Temple and Schur bounds for Cu₃Ni as a three-armed star

Site 1 is Ni²⁺ (s = 1); sites 2, 3, 4 are Cu²⁺ (s = 1/2). H = Σ J Sᵢ·Sⱼ over 3 bonds (model values, cm⁻¹):
J = 80 on 1–2
J = 60 on 1–4
J = 40 on 1–3
Bound E(S), the lowest energy of total spin S, and find the ground state's spin.

Bounds are rounded outwards (lower ones down, upper ones up), and the squared elements w and the terms of Schur's sum are rounded up. Errors and differences come from the printed numbers.

With S(…) summing spins, H is H₀ = 60 S₁·S(2,3,4) plus V = 20 S₁·S₂ − 20 S₁·S₃. If S(2,4) and S(2,3,4) have spins a and b, H₀ has Kambe's levels ε = −30 b(b+1) + 30 S(S+1) − 60. Piece by piece,
  20 S₁·S₂ ≥ −20×(1/2)×(1 + 1) = −20
  −20 S₁·S₃ ≥ −20×1×(1/2) = −10
So V ≥ −20 − 10 = −30.

By Weyl, a sector's nth level is at least its nth ε − 30; ρ is this bound for n = 2. Its first Kambe state has ⟨H⟩ = η ≥ E, where each bond of V adds J × projection factors × the dot product of the groups it joins. V's squared elements w to other states follow from 6j symbols, and only nonzero ones are listed. Temple gives E ≥ η − Σw/(ρ − η) if η < ρ. The Schur complement gives E ≥ L if L < ρ and Σ w/(ε − 30 − L) ≤ η − L.

S = 1/2, 3 multiplets: (a, b) = (1, 3/2) at ε = −150, (0, 1/2) at −60, (1, 1/2) at −60.
  η = −150 + 20×(1/3)×(−5/2) − 20×(1/3)×(−5/2) = −150, and ρ = −90.
  To (0, 1/2) at −60: w = 20²×1/6 < 66.67
  To (1, 1/2) at −60: w = (20 + 2×20)²×1/18 = 200
  Temple: E ≥ −150 − 266.67/60 ≥ −154.45.
  Schur: L = −154.16 works, as 66.67/64.16 + 200/64.16 ≤ 1.04 + 3.118 = 4.158 ≤ 4.16.

S = 3/2, 3 multiplets: (a, b) = (1, 3/2) at ε = −60, (0, 1/2) at 30, (1, 1/2) at 30.
  η = −60 + 20×(1/3)×(−1) − 20×(1/3)×(−1) = −60, and ρ = 0.
  To (0, 1/2) at 30: w = 20²×5/12 < 166.7
  To (1, 1/2) at 30: w = (20 + 2×20)²×5/36 = 500
  Temple: E ≥ −60 − 666.7/60 ≥ −71.12.
  Schur: L = −69.59 works, as 166.7/69.59 + 500/69.59 ≤ 2.396 + 7.185 = 9.581 ≤ 9.59.

Diagonalization certifies −153.054 ≤ E(1/2) ≤ −153.053. Errors from that upper end, relative to η − E ≈ −150 + 153.053 = 3.053, with Schur and Ritz keeping the lowest Kambe states exactly:
  Weyl: ≥ −180 (883%)
  Temple: ≥ −154.45 (46%)
  1 state: ≥ −154.16 (36%), ≤ −150 (100%)
With the true second level, about −81.24, in place of ρ, Temple's formula would give −150 − 266.67/68.76 ≈ −153.88, an error of 27%.

For other spins Weyl gives E(5/2) ≥ 60 from (1, 3/2). So S = 1/2 is lowest, by between −69.59 + 153.053 = 83.463 and −60 + 153.054 = 93.054 cm⁻¹.